Three-index conditions on a few orbitals: silylborane (H₃SiBH₂), (6e, 7o)

The model geometry is Cs, with these bond lengths in Å: B–Si 2.02; B–H1, B–H2 1.20; Si–H3 1.50; Si–H4, Si–H5 1.49. Angles: H3–Si–B 106°, H4–Si–B 114°, H1–B–Si 121°. Dihedrals: H3–Si–B–H1 −89°, H4–Si–B–H1 29°, H5–Si–B–H1 153°. H is the Coulomb Hamiltonian of 6 electrons in the 7 natural orbitals of a ¹A′ CASSCF/cc-pVDZ solution, with 9 inner orbitals (7 a′, 2 a″) kept full. This finite model is defined by its integrals in double precision, and its lower bounds say nothing about the continuum.

Orbitals (Cs labels; main atomic weights):
1 (a″): σ(B–H); B 2p 51%, H1/H2 1s 48%
2 (a′): σ(Si–H3); H3 1s 51%, Si 3p 33%
3 (a′): σ(B–H); H1/H2 1s 47%, B 2s 25%
4 (a′): σ*(Si–H3); H3 1s 41%, Si 3p 32%
5 (a′): σ*(B–H); H1/H2 1s 47%, B 2s 35%
6 (a″): σ*(B–H); H1/H2 1s 51%, B 2p 45%
7 (a′): B 2p

The determinant Φ with occupations |2220000⟩ lies at −316.4798 hartree. E is H's lowest singlet eigenvalue, in millihartree (mEh) from there, and −E will be called the correlation energy. On which orbitals must T1 and T2′ be imposed to mend the DQG lower bound?

Energy bounds are rounded outwards (lower ones down, upper ones up). The gaps and percentages that follow come from the printed numbers.

⟨H⟩ is linear in the one- and two-electron density matrices (the moments), so its minimum under conditions that every state obeys is a lower bound, here certified in interval arithmetic. The minimizing moments are called the optimum. With annihilators a, occupations n = a†a and their total N, ⟨B†B⟩ ≥ 0 for any linear combination B of monomials aa (D), a†a† (Q) or a†a (G). For aaa (T1) or a†aa (T2), the three-electron terms cancel in ⟨B†B + BB†⟩ ≥ 0. T2′ is ⟨B†B + CC†⟩ ≥ 0, where C is of type a†aa and B adds single annihilators to it. The moments are spin-invariant, and obey the sum rules ⟨X(N − 6)⟩ = ⟨XS_z⟩ = 0 for X = 1 or a†a.

Full CI (260 ¹A′ functions) gives a state Ψ with the leading weights |2220000⟩ 0.970, |2022000⟩ 0.0083, |1210110⟩ 0.0066, |0220020⟩ 0.0034, |2200002⟩ 0.0026, |2200200⟩ 0.0025 and occupations 1.981, 1.980, 1.979, 0.020, 0.017, 0.016, 0.007. Ψ proves E ≤ −46.2457 and is numerically exact, so a lower bound's gap to that is its own slack. DQG gives E ≥ −48.044 in 0.2 s, a gap of 1.7983 mEh, or 3.9% of the correlation energy.

Restricted to k orbitals, T1 and T2′ are matrices with one row for each operator, or k(2k² − k + 1) spin-adapted rows. The DQG optimum, with (uncertified) occupations 1.978, 1.979, 1.978, 0.021, 0.018, 0.017, 0.009, violates them by over 10⁻⁵ on 4 of the 21 pairs, 25 of the 35 triples and 35 of the 35 quadruples of orbitals. An eigenvalue is the least value of a condition's mean square over B with coefficients of norm 1. Each line below adds the conditions on one of the most violated sets to DQG, or on all sets of a size at once, as separate matrices.
orbitals | rows | lowest eigenvalue | E ≥ | DQG gap closed
{2,3} | 14 | −0.0011 | −48.032 | 0.7%
{5,7} | 14 | −0.0011 | −48.018 | 1.4%
{2,3,4} | 48 | −0.0023 | −48.006 | 2.1%
{1,2,3} | 48 | −0.0016 | −47.963 | 4.5%
{5,6,7} | 48 | −0.0013 | −47.919 | 7.0%
{2,3,4,5} | 116 | −0.0029 | −47.952 | 5.1%
{2,3,5,7} | 116 | −0.0027 | −47.925 | 6.6%
{1,2,3,4} | 116 | −0.0026 | −47.932 | 6.2%
{2,3,4,7} | 116 | −0.0026 | −47.921 | 6.8%
all pairs | 294 | – | −47.977 | 3.7%
all triples | 1680 | – | −47.712 | 18%
all quadruples | 4060 | – | −47.098 | 53%

Now grow the best of those quadruples, 2 [σ(Si–H3)], 3 [σ(B–H)], 4 [σ*(Si–H3)] and 7 [B 2p], by adding each time the orbital that exposes the lowest eigenvalue. The DQG optimum violates T1 on the set. Take B₁ = a₄↑a₃↓a₃↑ and B₂ = a₄↑a₃↓a₂↑ (braces are anticommutators).
rounded mean of | Ψ | DQG
{B₁†, B₁} = n₃↑n₃↓n₄↑ + (1−n₃↑)(1−n₃↓)(1−n₄↑) = 1 − n₃↑ − n₃↓ − n₄↑ + n₃↑n₃↓ + n₃↑n₄↑ + n₃↓n₄↑ | 0.01440 | 0.01116
{B₂†, B₂} = n₂↑n₃↓n₄↑ + (1−n₂↑)(1−n₃↓)(1−n₄↑) | 0.00115 | 0.00056
{B₁†, B₂} = [n₃↓n₄↑ − (1−n₃↓)(1−n₄↑)]a†₃↑a₂↑ = −(1 − n₃↓ − n₄↑)a†₃↑a₂↑ | 0.00384 | 0.00312
In the last column the cross term's size exceeds the Cauchy–Schwarz limit √(0.01116×0.00056) = 0.00250. For B = B₁ − 3B₂, ⟨B†B + BB†⟩ = 0.01116 + 9×0.00056 − 6×0.00312 = −0.00252, against 0.00171 in Ψ.
The DQG optimum violates T2′ on the set. Take B₁ = a†₇↓a₄↑a₃↑ and B₂ = a†₇↓a₄↑a₂↑.
rounded mean of | Ψ | DQG
{B₁†, B₁} = n₃↑n₄↑(1−n₇↓) + (1−n₃↑)(1−n₄↑)n₇↓ = n₇↓ + n₃↑n₄↑ − n₃↑n₇↓ − n₄↑n₇↓ | 0.01206 | 0.00918
{B₂†, B₂} = n₂↑n₄↑(1−n₇↓) + (1−n₂↑)(1−n₄↑)n₇↓ | 0.00106 | 0.00055
{B₁†, B₂} = [n₄↑(1−n₇↓) − (1−n₄↑)n₇↓]a†₃↑a₂↑ = (n₄↑ − n₇↓)a†₃↑a₂↑ | 0.00329 | 0.00273
In the last column the cross term's size exceeds the Cauchy–Schwarz limit √(0.00918×0.00055) = 0.00225. For B = B₁ − 3B₂, ⟨B†B + BB†⟩ = 0.00918 + 9×0.00055 − 6×0.00273 = −0.00225, against 0.00186 in Ψ. With 116 rows on {2,3,4,7} (0.2 s), E ≥ −47.921: 6.8% of the DQG gap is closed.

Adding orbital 1, 5 or 6 would expose an eigenvalue of −0.0023, −0.0015 or −0.0013, so 1 [σ(B–H)] is next. The previous optimum violates T1 on the enlarged set. Take B₁ = a₄↑a₃↑a₁↑ and B₂ = a₄↑a₂↑a₁↑.
rounded mean of | Ψ | optimum
{B₁†, B₁} = n₁↑n₃↑n₄↑ + (1−n₁↑)(1−n₃↑)(1−n₄↑) = 1 − n₁↑ − n₃↑ − n₄↑ + n₁↑n₃↑ + n₁↑n₄↑ + n₃↑n₄↑ | 0.00920 | 0.00792
{B₂†, B₂} = n₁↑n₂↑n₄↑ + (1−n₁↑)(1−n₂↑)(1−n₄↑) | 0.00083 | 0.00063
{B₁†, B₂} = [n₁↑n₄↑ − (1−n₁↑)(1−n₄↑)]a†₃↑a₂↑ = −(1 − n₁↑ − n₄↑)a†₃↑a₂↑ | 0.00248 | 0.00290
In the last column the cross term's size exceeds the Cauchy–Schwarz limit √(0.00792×0.00063) = 0.00223. For B = B₁ − 2B₂, ⟨B†B + BB†⟩ = 0.00792 + 4×0.00063 − 4×0.00290 = −0.00116, against 0.00260 in Ψ.
The previous optimum violates T2′ on the enlarged set. Take B₁ = a†₂↓a₃↑a₁↑ and B₂ = a†₃↓a₃↑a₁↑.
rounded mean of | Ψ | optimum
{B₁†, B₁} = n₁↑(1−n₂↓)n₃↑ + (1−n₁↑)n₂↓(1−n₃↑) = n₂↓ − n₁↑n₂↓ + n₁↑n₃↑ − n₂↓n₃↑ | 0.00867 | 0.00728
{B₂†, B₂} = n₁↑n₃↑(1−n₃↓) + (1−n₁↑)(1−n₃↑)n₃↓ | 0.00119 | 0.00072
{B₁†, B₂} = −[n₁↑n₃↑ − (1−n₁↑)(1−n₃↑)]a†₃↓a₂↓ = (1 − n₁↑ − n₃↑)a†₃↓a₂↓ | −0.00225 | −0.00293
In the last column the cross term's size exceeds the Cauchy–Schwarz limit √(0.00728×0.00072) = 0.00229. For B = B₁ + 2B₂, ⟨B†B + BB†⟩ = 0.00728 + 4×0.00072 − 4×0.00293 = −0.00156, against 0.00443 in Ψ. With 230 rows on {1,2,3,4,7} (0.4 s), E ≥ −47.770: 15% of the DQG gap is closed.

Adding orbital 5 or 6 would expose an eigenvalue of −0.0013 or −0.0012, so 5 [σ*(B–H)] is next. The previous optimum violates T1 on the enlarged set. Take B₁ = a₇↓a₇↑a₅↑, B₂ = a₅↑a₁↓a₁↑ and B₃ = a₅↑a₃↓a₃↑.
rounded mean of | Ψ | optimum
{B₁†, B₁} = n₅↑n₇↑n₇↓ + (1−n₅↑)(1−n₇↑)(1−n₇↓) = 1 − n₅↑ − n₇↑ − n₇↓ + n₅↑n₇↑ + n₅↑n₇↓ + n₇↑n₇↓ | 0.98771 | 0.98810
{B₂†, B₂} = n₁↑n₁↓n₅↑ + (1−n₁↑)(1−n₁↓)(1−n₅↑) | 0.00677 | 0.00825
{B₃†, B₃} = n₃↑n₃↓n₅↑ + (1−n₃↑)(1−n₃↓)(1−n₅↑) | 0.00590 | 0.00393
{B₁†, B₂} = [n₅↑ + (1−n₅↑)]a†₇↑a†₇↓a₁↓a₁↑ = a†₇↑a†₇↓a₁↓a₁↑ | −0.01738 | −0.01833
{B₁†, B₃} = [n₅↑ + (1−n₅↑)]a†₇↑a†₇↓a₃↓a₃↑ = a†₇↑a†₇↓a₃↓a₃↑ | −0.05149 | −0.05410
{B₂†, B₃} = [n₅↑ + (1−n₅↑)]a†₁↑a†₁↓a₃↓a₃↑ = a†₁↑a†₁↓a₃↓a₃↑ | 0.00472 | 0.00449
For B = B₁ − 7B₂ + 17B₃, the last column gives ⟨B†B + BB†⟩ = 0.98810 + 49×0.00825 + 289×0.00393 + 14×0.01833 − 34×0.05410 − 238×0.00449 = −0.12328, against 0.39384 in Ψ.
The previous optimum violates T2′ on the enlarged set. Take B₁ = a†₅↓a₄↑a₃↓ and B₂ = a†₅↓a₄↑a₂↓.
rounded mean of | Ψ | optimum
{B₁†, B₁} = n₃↓n₄↑(1−n₅↓) + (1−n₃↓)(1−n₄↑)n₅↓ = n₅↓ + n₃↓n₄↑ − n₃↓n₅↓ − n₄↑n₅↓ | 0.01365 | 0.01406
{B₂†, B₂} = n₂↓n₄↑(1−n₅↓) + (1−n₂↓)(1−n₄↑)n₅↓ | 0.00117 | 0.00081
{B₁†, B₂} = [n₄↑(1−n₅↓) − (1−n₄↑)n₅↓]a†₃↓a₂↓ = (n₄↑ − n₅↓)a†₃↓a₂↓ | 0.00363 | 0.00365
In the last column the cross term's size exceeds the Cauchy–Schwarz limit √(0.01406×0.00081) = 0.00337. For B = B₁ − 4B₂, ⟨B†B + BB†⟩ = 0.01406 + 16×0.00081 − 8×0.00365 = −0.00218, against 0.00333 in Ψ. With 402 rows on {1,2,3,4,5,7} (0.8 s), E ≥ −47.278: 43% of the DQG gap is closed.

Orbital 6 [σ*(B–H)] comes last. With 644 rows on {1,2,3,4,5,6,7} (2.0 s), E ≥ −46.2542: 99.5% of the DQG gap is closed, and 0.0085 mEh (0.018% of the correlation energy) is left.

Leaving one orbital out loses part of the full gain, from DQG to T1 and T2′ on all orbitals:
orbital | occupation in Ψ | E ≥ | share of the full gain lost
1 [σ(B–H)] | 1.981 | −47.194 | 53%
2 [σ(Si–H3)] | 1.980 | −47.246 | 55%
3 [σ(B–H)] | 1.979 | −47.650 | 78%
4 [σ*(Si–H3)] | 0.020 | −46.787 | 30%
5 [σ*(B–H)] | 0.017 | −47.475 | 68%
6 [σ*(B–H)] | 0.016 | −47.278 | 57%
7 [B 2p] | 0.007 | −46.580 | 18%